Bottom of the lowest band, from local energies, in a tetragonal lattice with space group P4̄2₁m

A particle in the infinite continuum has H = −∇² + V, where

V = 0.4 C₁ − 0.2 C₂ + 0.3 C₃
C₁ = cos z
C₂ = cos x sin z − cos y sin z
C₃ = sin x sin y sin z

The coordinates are the phases bᵢ·r of the cell's reciprocal basis, so ∇² = ∂x² + ∂y² + 0.75∂z², with energies in units of ħ²b₁²/2m. Reciprocal vectors G = (h, j, l) have integer entries, and |G|² = h² + j² + 0.75l². Bound the least energy E₀, which is measured from V's mean.

Bounds are rounded outwards (lower ones down, upper ones up). Percentages come from the printed numbers.

Term by term V ≥ −(0.4×1 + 0.2×2 + 0.3×1) = −1.1, and subdividing the cell proves V ≥ v = −0.59. To improve on E₀ ≥ −0.59, write H = (∇ + ∇S)†·(∇ + ∇S) + ε, with S real and periodic. Here ε = V + ∇²S − |∇S|² is the local energy of exp(−S). The first term is nonnegative and annihilates exp(−S), so min ε ≤ E₀ ≤ max ε (Barta).

Build S from C₁, C₂ and C₃. Each symmetrized wave C below has −∇²C = tC, so its coefficient in ∇Cᵢ·∇Cⱼ is that in CᵢCⱼ times (tᵢ + tⱼ − t)/2.

wave | t | size at most
C₁ | 0.75 | 1
C₂ | 1.75 | 2
C₃ | 2.75 | 1
C₄ = cos x cos y | 2 | 1
C₅ = cos 2z | 3 | 1
C₆ = cos 2x + cos 2y | 4 | 2
C₇ = cos x sin 2z − cos y sin 2z | 4 | 2
C₈ = sin 2x sin y − sin x sin 2y | 5 | 2
C₉ = cos x cos y cos 2z | 5 | 1
C₁₀ = sin x sin y sin 2z | 5 | 1
C₁₁ = cos 2x cos 2z + cos 2y cos 2z | 7 | 2
C₁₂ = cos 2x cos 2y | 8 | 1
C₁₃ = sin 2x sin y cos 2z − sin x sin 2y cos 2z | 8 | 2
C₁₄ = cos 2x cos 2y cos 2z | 11 | 1

C₁² = 1/2 + (1/2) C₅, so |∇C₁|² = 3/8 − (3/8) C₅
C₁C₂ = (1/2) C₇, so ∇C₁·∇C₂ = −(3/8) C₇
C₁C₃ = (1/2) C₁₀, so ∇C₁·∇C₃ = −(3/8) C₁₀
C₂² = 1/2 − C₄ − (1/2) C₅ + (1/4) C₆ + C₉ − (1/4) C₁₁, so |∇C₂|² = 7/8 − (3/4) C₄ − (1/8) C₅ − (1/16) C₆ − (3/4) C₉ + (7/16) C₁₁
C₂C₃ = (1/4) C₈ − (1/4) C₁₃, so ∇C₂·∇C₃ = −(1/16) C₈ + (7/16) C₁₃
C₃² = 1/8 − (1/8) C₅ − (1/8) C₆ + (1/8) C₁₁ + (1/8) C₁₂ − (1/8) C₁₄, so |∇C₃|² = 11/32 − (5/32) C₅ − (3/32) C₆ − (3/32) C₁₁ − (5/32) C₁₂ + (11/32) C₁₄

For S = s₁C₁ + s₂C₂ + s₃C₃, ε has mean −0.375 s₁² − 0.875 s₂² − 0.34375 s₃², and its terms include C₁ times 0.4 − 0.75 s₁, C₂ times −0.2 − 1.75 s₂ and C₃ times 0.3 − 2.75 s₃.

The coefficients 8/15, −4/35 and 6/55 would make ∇²S cancel V. Tuned for a term-by-term estimate, S = 0.33 C₁ − 0.11 C₂ + 0.11 C₃ gives
ε = −0.055584375 + 0.1525 C₁ − 0.0075 C₂ − 0.0025 C₃ + 0.009075 C₄ + 0.044240625 C₅ + 0.001890625 C₆ − 0.027225 C₇ − 0.0015125 C₈ + 0.009075 C₉ + 0.027225 C₁₀ − 0.004159375 C₁₁ + 0.001890625 C₁₂ + 0.0105875 C₁₃ − 0.004159375 C₁₄.
The waves add up to at most 0.3565 in size, so E₀ ≥ −0.413.

Tuned for the true minimum, S = 0.37 C₁ − 0.096 C₂ + 0.096 C₃ gives
ε = −0.0625695 + 0.1225 C₁ − 0.032 C₂ + 0.036 C₃ + 0.006912 C₄ + 0.0539295 C₅ + 0.00144 C₆ − 0.02664 C₇ − 0.001152 C₈ + 0.006912 C₉ + 0.02664 C₁₀ − 0.003168 C₁₁ + 0.00144 C₁₂ + 0.008064 C₁₃ − 0.003168 C₁₄.
At (0, π, π/2), ε ≈ −0.167, and subdivision proves −0.170 ≤ ε ≤ 0.14 everywhere.

Since min ε is concave in S, it can be maximized numerically, and then proved by subdivision. The listed waves join S in order of their terms' sizes in the last ε above. The shortfall is measured from the upper end of −0.10964 ≤ E₀ ≤ −0.10963, which Ritz's method and a Schur complement give in 631 fully symmetric functions (the ground state is positive, so it has that symmetry).

waves in S | rounded coefficients of C₁, C₂, C₃ | E₀ ≥ | relative shortfall | time
C₁, C₂ and C₃ | 0.37, −0.096, 0.096 | −0.1678 | 53% | 0.2 s
+ C₅, C₇ | 0.45, −0.10, 0.10 | −0.1433 | 31% | 0.2 s
+ C₄, C₁₀, C₁₃ | 0.46, −0.11, 0.11 | −0.1275 | 16% | 0.5 s
+ C₆, C₈, C₉, C₁₁, C₁₂, C₁₄ | 0.46, −0.11, 0.11 | −0.1225 | 12% | 0.4 s
+ 14 more from the previous row's ε | 0.49, −0.11, 0.11 | −0.1127 | 2.8% | 0.8 s

Add one wave to C₁, C₂ and C₃ and optimize again, for six of the eleven others. C₄ with a rounded coefficient of 0.0083 gives E₀ ≥ −0.1618 (removing 10% of the shortfall), C₅ with 0.0076 gives −0.1624 (9.3%) and C₇ with −0.0026 gives −0.1643 (6.0%). C₉, C₁₀ and C₁₃ each remove little or nothing.

Second-order perturbation theory gives −0.4²×(1/2)/0.75 − 0.2²×(1/2)/1.75 − 0.3²×(1/8)/2.75 ≈ −0.1222, which is provably too low, by about 11% of |E₀|.